# A lower bound from separate bonds, with squares for the couplings between them: 6 electrons in 6 orbitals of glycolic acid

Glycolic acid (C₂H₄O₃, SMILES OCC(=O)O, with its heavy atoms numbered from the left). Bond lengths in Å: C2–C3 1.51; C3–O4 1.20; C2–H7 1.10. We keep 6 electrons in 6 atom-centred combinations of RHF/6-31G orbitals, and freeze the other 34. They are 1 = sp(C2→H7), 2 = s(H7), 3 = sp(C2→C3), 4 = sp(C3→C2), 5 = p(C3), 6 = p(O4). Only the Coulomb integrals (pp|qq) and the larger exchange integrals (pq|pq) are kept, and the mean field of the others is included in h. Off-diagonal elements of h that are smaller than 20 millihartree are dropped.

H = Σ h_pq E_pq + ½ Σ (pq|rs) (E_pq E_rs − δ_qr E_ps), where E_pq = a†_p↑ a_q↑ + a†_p↓ a_q↓. It is defined by these rounded integrals, in units of 5 millihartree, with h_pq = h_qp and (pq|rs) = (qp|rs) = (rs|pq). Any others are zero.
h11 = −494, h22 = −375, h33 = −513, h44 = −519, h55 = −449, h66 = −423, h12 = −80, h13 = −11, h14 = −12, h15 = −19, h23 = −10, h24 = −11, h34 = −93, h56 = −37
(11|11) = 161, (11|22) = 98, (11|33) = 129, (11|44) = 76, (11|55) = 61, (11|66) = 41, (22|22) = 163, (22|33) = 74, (22|44) = 53, (22|55) = 46, (22|66) = 33, (33|33) = 155, (33|44) = 100, (33|55) = 74, (33|66) = 50, (44|44) = 168, (44|55) = 126, (44|66) = 70, (55|55) = 126, (55|66) = 73, (66|66) = 160
(13|13) = 13, (45|45) = 15

Proved bounds are rounded outwards, the gaps between them come from the printed numbers, and a number after “at most” is rounded up. Means, estimates and other approximate numbers below are rounded one at a time, so a list of them can miss its exact total in the last digit, and one that shows as zero may just be small. The bounds and gains that are used to compare choices come from unrounded coefficients, so a proof with rounded ones can differ from them. Choices that are combined are tuned again together, so their gains do not simply add.

The aim is to bound the lowest energy E of 6 electrons from below, while solving nothing larger than two orbitals. Write E12 for E_pq with p = 1 and q = 2, n1 = E11, T12 = E12 + E21, d1 = n1 (n1 − 1)/2 for double occupation, and |X|² = X†X.

An exchange integral K = (pq|pq) contributes −½ K n_p n_q − 2K S_p·S_q + K P_pq to H, where S_p is the spin in orbital p and P_pq = (E_pq² + E_qp²)/2 moves a pair. Between fragments, count its first term as part of the Coulomb repulsion.

## Choosing the fragments

Keep together pairs of orbitals that form bonds in the Hartree–Fock state, and give each fragment the number of electrons that it has there, rounded:
A: orbitals 1 and 2, joined by h12 = −80, with two electrons
B: orbitals 3 and 4, joined by h34 = −93, with two electrons
C: orbitals 5 and 6, joined by h56 = −37, with two electrons
Solving each bond in the mean field of the rest gives occupations near m = (1.1, 0.9, 0.9, 1.1, 0.7, 1.3). The potential that these put on each orbital from the other fragments is (289.85, 200, 318.15, 305.25, 305.45, 196.8). Measure each fragment's excess of electrons Q, and each bond's dipole D, from them:
QA = n1 + n2 − 2, QB = n3 + n4 − 2, QC = n5 + n6 − 2
DA = (n1 − n2)/2 − 0.1, DB = (n3 − n4)/2 + 0.1, DC = (n5 − n6)/2 + 0.3

Then, with the mean field's double counting as the constant,
H = −795.3 + HA + HB + HC + W − 11 T13 − 12 T14 − 19 T15 − 10 T23 − 11 T24 − 26 S1·S3 + 13 P13 − 30 S4·S5 + 15 P45
HA = −204.15 n1 − 175 n2 + 161 d1 + 163 d2 + 98 n1 n2 − 80 T12
HB = −194.85 n3 − 213.75 n4 + 155 d3 + 168 d4 + 100 n3 n4 − 93 T34
HC = −143.55 n5 − 226.2 n6 + 126 d5 + 160 d6 + 73 n5 n6 − 37 T56
W = 81.375 QA QB + 45.25 QA QC + 33.75 QA DB + 16.5 QA DC + 78.125 QB QC + 35.75 QB DA + 36.25 QB DC + 11.5 QC DA − 32.25 QC DB + 25.5 DA DB + 7 DA DC − 24.5 DB DC

## A trial state

Each bond's lowest singlet comes from a 3 × 3 matrix. With the electrons created in the order of their orbitals, up before down, the fragments' states are close to
φA = 48|20⟩ + 50|↑↓⟩ − 50|↓↑⟩ + 35|02⟩, with ⟨HA⟩ ≈ −414.19 and ⟨DA²⟩ ≈ 0.40
φB = 40|20⟩ + 50|↑↓⟩ − 50|↓↑⟩ + 45|02⟩, with ⟨HB⟩ ≈ −466.67 and ⟨DB²⟩ ≈ 0.42
φC = 16|20⟩ + 43|↑↓⟩ − 43|↓↑⟩ + 50|02⟩, with ⟨HC⟩ ≈ −354.76 and ⟨DC²⟩ ≈ 0.31
From the unrounded means, their product Φ has an energy of about −2030.83. Mixing in a little of what the couplings do to it, in amounts that are tuned numerically with the whole of H, gives
ψ = (1 − 0.06 DA DB − 0.03 DA DC + 0.07 DB DC + 0.02 E13 + 0.02 E14 + 0.05 E15 + 0.01 E16 + 0.02 E23 + 0.02 E24 − 0.03 E25 + 0.02 E32 + 0.02 E41 + 0.08 E51 + 0.04 E52 − 0.03 E61) Φ
and summing exactly over its determinants shows that E ≤ −2033.85.

## A first bound

Each T lies between −2 and 2, so the hops between fragments contribute at least −126. Each P_pq − 2 S_p·S_q is at least −1, as its two parts act on different occupations, so the exchange contributes at least −28. W has only cross terms, and since 2xy ≥ −x² − y², it becomes a sum of squares once enough of each Q² and D² is added. What is added is subtracted from that fragment's Hamiltonian. The amounts are tuned numerically. A Q² costs nothing so long as the fragment still prefers its own number of electrons, but a D² costs its mean value, so the tuning keeps those small.

Completing squares exactly, with the last Q eliminated, confirms that
W + 84.7 QA² + 48 QB² + 68.9 QC² + 19.3 DA² + 36.3 DB² + 22.5 DC² ≥ 0.
Subtract from each fragment's Hamiltonian all the terms that were added for it to complete squares, and also μQ, with μ = −40, which changes nothing as the Q add up to zero. Its lowest levels with each number of electrons, rounded down, are then these.

| fragment | 0 | 1 | 2 | 3 | 4 |
| --- | --- | --- | --- | --- | --- |
| A | −419.00 | −400.29 | −422.17 | −341.60 | −301.30 |
| B | −272.37 | −394.92 | −482.86 | −361.85 | −206.57 |
| C | −357.63 | −352.07 | −362.18 | −343.14 | −359.13 |

Adding the lowest of each gives E ≥ −795.3 − 126 − 28 − 422.17 − 482.86 − 362.18 = −2216.51.

The lower bound is at most 182.66 below the upper bound. Evaluating each nonnegative part in ψ shows where that slack lies.

| part | slack |
| --- | --- |
| the bound on the hops | 121.10 |
| the bound on the exchange | 28.00 |
| the quadratic form | 30.58 |
| fragment A, above its lowest level | 0.94 |
| fragment B, above its lowest level | 1.20 |
| fragment C, above its lowest level | 0.84 |

## What to improve

The couplings lower the energy from Φ to ψ by only about 3.02, as they act at second order, while this bound pays for them at first order. The cure is to use squares whose large part gives zero on Φ.

For the hops, it may help to use each bond's bonding and antibonding orbitals, which are nearly full and nearly empty unless the bond is stretched. Name them after the bond, with a star for antibonding. Before normalizing, simple ones are
A = (1, 1) and A* = (1, −1) on orbitals 1 and 2, with ⟨nA*⟩ ≈ 0.03 in φA
B = (1, 1) and B* = (1, −1) on orbitals 3 and 4, with ⟨nB*⟩ ≈ 0.01 in φB
C = (3, 4) and C* = (4, −3) on orbitals 5 and 6, with ⟨nC*⟩ ≈ 0.06 in φC
Between the normalized orbitals, the hops are
−22 T(A, B) + T(A, B*) − T(A*, B) − (57/√50) T(A, C) − (76/√50) T(A, C*) − (57/√50) T(A*, C) − (76/√50) T(A*, C*)

With the best coefficients, better squares would gain this much (computed, not proved).

| better squares for | gain |
| --- | --- |
| the hops as they stand | 60.49 |
| the hops in terms of bonding and antibonding orbitals | 111.58 |
| the exchange | 23.64 |
| the dipoles | 27.76 |

Combined with the exchange and the dipoles, the two ways of treating the hops would gain about 112.04 and 164.33 in all, when tuned together. Treat the hops in terms of bonding and antibonding orbitals, the exchange and the dipoles.

Besides rounding, two things can make a proof fall short: its tuning leaves safety margins, and it doesn't split a coupling between two fragments if either unrounded part would be under a fifth of it.

## Squares for the hops that Pauli's principle blocks

A hop τ T between two nearly full orbitals p and q can hardly act. Summing over spin, |α a_p† − τ a_q†|²/α = τ T_pq + α (2 − n_p) + (τ²/α)(2 − n_q), in which both new terms nearly vanish on Φ. Between two nearly empty orbitals, use |α a_p + τ a_q|²/α in the same way. With α tuned, and rounding up,
−22 T(A, B) + 19.29(2 − nA) + 25.1(2 − nB) ≥ 0
−(57/√50) T(A, C) + 8.2(2 − nA) + 7.93(2 − nC) ≥ 0
−(76/√50) T(A*, C*) + 15.5 nA* + 7.46 nC* ≥ 0

## Squares for the charge transfer

Let [Q > 0] and [Q < 0] project on too many and too few electrons in the fragment of orbital p. Removing an electron from p either starts from Q > 0 or ends at Q < 0, so, summing over spin,
|α a_p [Q > 0] + τ a_q|²/α + |α′ a_p† [Q < 0] − τ a_q†|²/α′ = τ T_pq + α n_p [Q > 0] + (τ²/α) n_q + α′ (2 − n_p) [Q < 0] + (τ²/α′)(2 − n_q).
The terms with α and α′ act only on ionized fragments, whose levels have room to come down. A hop's coefficient can be split into a part τ for each of its ends, to use the room in both fragments. With tuned values, and rounding up,
T(A, B*) + 10 nB* [QB > 0] + 0.1 nA + 2.7(2 − nB*) [QB < 0] + 0.38(2 − nA) ≥ 0
−T(A*, B) + 3 nB [QB > 0] + 0.34 nA* + 10(2 − nB) [QB < 0] + 0.1(2 − nA*) ≥ 0
−(55/√50) T(A, C*) + 15.8 nA [QA > 0] + 3.83 nC* + 39(2 − nA) [QA < 0] + 1.56(2 − nC*) ≥ 0
−(21/√50) T(A, C*) + 14 nC* [QC > 0] + 0.63 nA + 5.2(2 − nC*) [QC < 0] + 1.7(2 − nA) ≥ 0
−(36/√50) T(A*, C) + 42 nA* [QA > 0] + 0.62 nC + 5.31(2 − nA*) [QA < 0] + 4.89(2 − nC) ≥ 0
−(21/√50) T(A*, C) + 2.33 nC [QC > 0] + 3.8 nA* + 23(2 − nC) [QC < 0] + 0.39(2 − nA*) ≥ 0

## Squares for the exchange

The spin S_p of one orbital in a bond turns the bond's singlet into its triplet. So does the anti-Hermitian spin current S_pq − S_qp, where S_pq = ½ a_p† σ a_q with σ the Pauli matrices. A combination Y of the two annihilates the singlet if, apart from its sign, the current's coefficient is the covalent amplitude divided by the sum of the ionic ones. Rounding that gives
Y3 = S3 − 0.59(S34 − S43)
Y4 = S4 + 0.59(S34 − S43)

For a spin S_r in another fragment, summing over components, |α Y_p + ½ τ S_r|²/α = τ S_p·S_r + α |Y_p|² + (τ²/4α) S_r², and α can grow until an excited level of p's fragment comes down to its ground state. With tuned values, and rounding up,
−26 S1·S3 + 51.8|Y3|² + 3.27 S1² ≥ 0
−30 S4·S5 + 55.1|Y4|² + 4.09 S5² ≥ 0

Removing a pair from orbital p, with b_p = a_p↓ a_p↑, either starts from Q > 0 in its fragment or ends at Q < −1. With brackets for the projectors on these, and e_p = 1 − n_p + d_p for an empty orbital, the squares |α b_p [Q > 0] + τ b_q|²/α + |α′ b_p† [Q < −1] + τ b_q†|²/α′ give, after rounding up,
7 P13 + 21 d1 [QA > 0] + 2.34 d3 + 62 e1 [QA < −1] + 0.8 e3 ≥ 0
6 P13 + 38 d3 [QB > 0] + 0.95 d1 + 20 e3 [QB < −1] + 1.8 e1 ≥ 0
12 P45 + 48 d4 [QB > 0] + 3 d5 + 78 e4 [QB < −1] + 1.85 e5 ≥ 0
3 P45 + 7.5 d5 [QC > 0] + 1.2 d4 + 60 e5 [QC < −1] + 0.15 e4 ≥ 0

## Squares for the dispersion

Give half of each product of two dipoles to each of its bonds. The terms of W with a dipole are then Σ D V, where the fields are
VA = 35.75 QB + 11.5 QC + 12.75 DB + 3.5 DC
VB = 33.75 QA − 32.25 QC + 12.75 DA − 12.25 DC
VC = 16.5 QA + 36.25 QB + 3.5 DA − 12.25 DB
D doesn't vanish on a bond's state φ, but the anti-Hermitian current E_pq − E_qp excites φ in nearly the same way. So R = D + y (E_pq − E_qp) nearly annihilates it, when y minimizes the length of Rφ:
RA = DA − 0.41(E12 − E21), with ⟨|RA|²⟩ ≈ 0.001 in φA
RB = DB − 0.42(E34 − E43), with ⟨|RB|²⟩ ≈ 0.003 in φB
RC = DC − 0.33(E56 − E65), with ⟨|RC|²⟩ ≈ 0.017 in φC
The current drops out of the cross term of the square w |R + V/2w|² = w |R|² + D V + V²/4w, because it commutes with V. That replaces D V by −V²/4w, a polarization energy, and subtracts w |R|² from the bond's Hamiltonian. So w can grow until that brings one of the bond's other levels down to φ. Tuning all the coefficients together gives w = 46.7 for A, w = 75.4 for B and w = 35.2 for C. What is left of W is its terms with two Q, which we call W′.

## The improved bound

Completing squares exactly, with the last Q eliminated, confirms that
W′ − VA²/186.8 − VB²/301.6 − VC²/140.8 + 38.4 QA² + 59.7 QB² + 39.8 QC² + 3.1 DA² + 3.7 DB² + 3.1 DC² ≥ 0.
Subtract from each fragment's Hamiltonian all the terms that were added for it to complete squares, and also μQ, with μ = −25, which changes nothing as the Q add up to zero. Its lowest levels with each number of electrons, rounded down, are then these.

| fragment | 0 | 1 | 2 | 3 | 4 |
| --- | --- | --- | --- | --- | --- |
| A | −416.64 | −419.98 | −421.88 | −420.69 | −324.69 |
| B | −464.15 | −451.83 | −470.11 | −467.47 | −399.34 |
| C | −359.66 | −363.31 | −365.21 | −363.87 | −341.13 |

Adding the lowest of each gives E ≥ −795.3 − 421.88 − 470.11 − 365.21 = −2052.5.

The lower bound is at most 18.65 below the upper bound. Evaluating each nonnegative part in ψ shows where that slack lies.

| part | slack |
| --- | --- |
| the squares for T(A, B) | 1.12 |
| the squares for T(A, B*) | 0.21 |
| the squares for T(A*, B) | 0.22 |
| the squares for T(A, C) | 0.74 |
| the squares for T(A, C*) | 1.99 |
| the squares for T(A*, C) | 1.63 |
| the squares for T(A*, C*) | 0.79 |
| the squares for S1·S3 | 1.44 |
| the squares for P13 | 1.17 |
| the squares for S4·S5 | 1.76 |
| the squares for P45 | 1.19 |
| the square with RA | 0.25 |
| the square with RB | 0.49 |
| the square with RC | 0.89 |
| the quadratic form | 2.71 |
| fragment A, above its lowest level | 0.83 |
| fragment B, above its lowest level | 0.50 |
| fragment C, above its lowest level | 0.73 |
| rounding of the total and of the rows above | −0.01 |

## Result

So −2052.50 ≤ E ≤ −2033.85 is proved for this Hamiltonian. The window is 18.65 wide (about 93 millihartree). Diagonalizing in floating point gives E ≈ −2034.59, which isn't part of the proof.